Anticommuting sets for six Pauli strings on four qubits

Each site has a spin ½ with Pauli matrices X, Y, Z, and a string is a product of these. Enclose the lowest eigenvalue E₀ of
  (a) H = X₁ − 3Z₃ − 3X₁X₂ − X₁Z₂ − X₂Z₃ + Z₁Z₂X₄
  (b) H = 3X₁ + Z₃ + 3X₁X₂ + 2X₁Z₂ + 4X₂Z₃ − 2Z₁Z₂X₄
  (c) H = X₁ − Z₃ − X₁X₂ + X₁Z₂ + X₂Z₃ − Z₁Z₂X₄
  (d) H = −3X₁ + Z₃ − X₁X₂ + X₁Z₂ + 2X₂Z₃ − 4Z₁Z₂X₄

Bounds are rounded outwards (lower ones down, upper ones up). Percentages come from the rounded numbers as printed.

(a) Giving each term its own lowest eigenvalue, E₀ ≥ −10. These terms anticommute:
  X₁ with Z₁Z₂X₄
  X₁X₂ with X₁Z₂
  X₁Z₂ with X₂Z₃, Z₁Z₂X₄
  X₂Z₃ with Z₁Z₂X₄
A sum Σ aP of mutually anticommuting strings squares to Σ a², so it is at least −√(Σ a²). Splitting the terms into such groups,
  −3X₁X₂ − X₁Z₂ ≥ −√(9 + 1) = −√10
  −X₂Z₃ + Z₁Z₂X₄ ≥ −√(1 + 1) = −√2
  X₁ − 3Z₃ ≥ −4 (term by term)
and E₀ ≥ −4 − √2 − √10 ≥ −8.5765.

Putting a = ⟨P⟩ gives Σ⟨P⟩² ≤ 1 on any such set. These inequalities can be added with weights, even where the sets overlap. The weighted sets
  5 × {X₁X₂, X₁Z₂}
  5 × {Z₃}
  2 × {X₁, Z₁Z₂X₄}
  2 × {X₁Z₂, X₂Z₃, Z₁Z₂X₄}
add up to 2⟨X₁⟩² + 5⟨Z₃⟩² + 5⟨X₁X₂⟩² + 7⟨X₁Z₂⟩² + 2⟨X₂Z₃⟩² + 4⟨Z₁Z₂X₄⟩² ≤ 14. By Cauchy–Schwarz, with each squared coupling divided by its coefficient in that sum,
  ⟨H⟩² ≤ 14·(1/2 + 9/5 + 9/5 + 1/7 + 1/2 + 1/4) = 699/10,
so E₀ ≥ −8.3607.

For an upper bound, take these blocks side by side (unnormalized, with Z = 1 on ↑):
  |↑↑↑⟩ + 7|↑↓↑⟩ + 6|↓↑↑⟩ − |↓↓↑⟩ on sites 1, 2 and 3, with ⟨X₁⟩ = −2/87, ⟨Z₃⟩ = 1, ⟨X₁X₂⟩ = 82/87, ⟨X₁Z₂⟩ = 26/87, ⟨Z₁Z₂⟩ = −83/87, ⟨X₂Z₃⟩ = 2/87
  |↑⟩ + |↓⟩ on site 4, with ⟨X₄⟩ = 1
A term's mean is the product of its parts' means in the blocks. This gives ⟨H⟩ = −2/87 − 3 − 3·(82/87) − 26/87 − 2/87 − 83/87 = −620/87 ≤ −7.1264.

Hence −8.3607 ≤ E₀ ≤ −7.1264, a gap of 17% of the trial energy's depth below the spectrum's mean (at 0). Numerically (uncertified) E₀ ≈ −7.1346, so the lower bound has over 99% of the slack.

(b) Term by term, E₀ ≥ −15. Grouping the terms,
  2X₁Z₂ + 4X₂Z₃ − 2Z₁Z₂X₄ ≥ −√(4 + 16 + 4) = −2√6
  3X₁ + 3X₁X₂ + Z₃ ≥ −7 (term by term)
and E₀ ≥ −7 − 2√6 ≥ −11.8990.

The weighted sets
  3 × {X₁X₂, X₁Z₂}
  1 × {Z₃}
  3 × {X₁, Z₁Z₂X₄}
  4 × {X₁Z₂, X₂Z₃, Z₁Z₂X₄}
add up to 3⟨X₁⟩² + ⟨Z₃⟩² + 3⟨X₁X₂⟩² + 7⟨X₁Z₂⟩² + 4⟨X₂Z₃⟩² + 7⟨Z₁Z₂X₄⟩² ≤ 11. By Cauchy–Schwarz,
  ⟨H⟩² ≤ 11·(9/3 + 1 + 9/3 + 4/7 + 16/4 + 4/7) = 935/7,
so E₀ ≥ −11.5574.

For an upper bound, take these blocks side by side:
  5|↑↑↓⟩ + 3|↑↓↓⟩ − 4|↓↑↓⟩ − 4|↓↓↓⟩ on sites 1, 2 and 3, with ⟨X₁⟩ = ⟨X₁X₂⟩ = −32/33, ⟨Z₃⟩ = −1, ⟨X₁Z₂⟩ = −8/33, ⟨Z₁Z₂⟩ = 8/33, ⟨X₂Z₃⟩ = −31/33
  |↑⟩ + |↓⟩ on site 4, with ⟨X₄⟩ = 1
This gives ⟨H⟩ = 3·(−32/33) − 1 + 3·(−32/33) + 2·(−8/33) + 4·(−31/33) − 2·(8/33) = −127/11 ≤ −11.5454.

Hence −11.5574 ≤ E₀ ≤ −11.5454, a gap of 0.10% of the trial energy's depth below the spectrum's mean (at 0). Numerically E₀ ≈ −11.5498, so the lower bound has 63% of the slack.

(c) Term by term, E₀ ≥ −6. Grouping the terms,
  X₁Z₂ + X₂Z₃ − Z₁Z₂X₄ ≥ −√(1 + 1 + 1) = −√3
  X₁ − X₁X₂ − Z₃ ≥ −3 (term by term)
and E₀ ≥ −3 − √3 ≥ −4.7321.

The weighted sets
  4 × {X₁X₂, X₁Z₂}
  4 × {Z₃}
  4 × {X₁, Z₁Z₂X₄}
  5 × {X₁Z₂, X₂Z₃, Z₁Z₂X₄}
add up to 4⟨X₁⟩² + 4⟨Z₃⟩² + 4⟨X₁X₂⟩² + 9⟨X₁Z₂⟩² + 5⟨X₂Z₃⟩² + 9⟨Z₁Z₂X₄⟩² ≤ 17. By Cauchy–Schwarz,
  ⟨H⟩² ≤ 17·(1/4 + 1/4 + 1/4 + 1/9 + 1/5 + 1/9) = 3587/180,
so E₀ ≥ −4.4641.

For an upper bound, take these blocks side by side:
  3|↑↑↑⟩ − |↑↓↑⟩ − 2|↓↑↑⟩ + 2|↓↓↑⟩ on sites 1, 2 and 3, with ⟨X₁⟩ = −8/9, ⟨Z₃⟩ = 1, ⟨X₁X₂⟩ = 8/9, ⟨X₁Z₂⟩ = −4/9, ⟨Z₁Z₂⟩ = 4/9, ⟨X₂Z₃⟩ = −7/9
  |↑⟩ + |↓⟩ on site 4, with ⟨X₄⟩ = 1
This gives ⟨H⟩ = −8/9 − 1 − 8/9 − 4/9 − 7/9 − 4/9 = −40/9 ≤ −4.4444.

Hence −4.4641 ≤ E₀ ≤ −4.4444, a gap of 0.44% of the trial energy's depth below the spectrum's mean (at 0). Numerically E₀ ≈ −4.4495, so the lower bound has 74% of the slack.

(d) Term by term, E₀ ≥ −12. Grouping the terms,
  −3X₁ − 4Z₁Z₂X₄ ≥ −√(9 + 16) = −5
  X₁Z₂ + 2X₂Z₃ ≥ −√(1 + 4) = −√5
  −X₁X₂ + Z₃ ≥ −2 (term by term)
and E₀ ≥ −7 − √5 ≥ −9.2361.

The weighted sets
  1 × {X₁X₂, X₁Z₂}
  1 × {Z₃}
  4 × {X₁, Z₁Z₂X₄}
  3 × {X₁Z₂, X₂Z₃, Z₁Z₂X₄}
add up to 4⟨X₁⟩² + ⟨Z₃⟩² + ⟨X₁X₂⟩² + 4⟨X₁Z₂⟩² + 3⟨X₂Z₃⟩² + 7⟨Z₁Z₂X₄⟩² ≤ 9. By Cauchy–Schwarz,
  ⟨H⟩² ≤ 9·(9/4 + 1 + 1 + 1/4 + 4/3 + 16/7) = 1023/14,
so E₀ ≥ −8.5482.

For an upper bound, take these blocks side by side:
  5|↑↑⟩ + 3|↑↓⟩ + 2|↓↑⟩ + 6|↓↓⟩ on sites 1 and 2, with ⟨X₁⟩ = 28/37, ⟨X₂⟩ = 27/37, ⟨X₁X₂⟩ = 36/37, ⟨X₁Z₂⟩ = −8/37, ⟨Z₁Z₂⟩ = 24/37
  |↓⟩ on site 3, with ⟨Z₃⟩ = −1
  |↑⟩ + |↓⟩ on site 4, with ⟨X₄⟩ = 1
This gives ⟨H⟩ = −3·(28/37) − 1 − 36/37 − 8/37 + 2·(27/37)·(−1) − 4·(24/37) = −315/37 ≤ −8.5135.

Hence −8.5482 ≤ E₀ ≤ −8.5135, a gap of 0.41% of the trial energy's depth below the spectrum's mean (at 0). Numerically E₀ ≈ −8.5257, so the lower bound has 65% of the slack.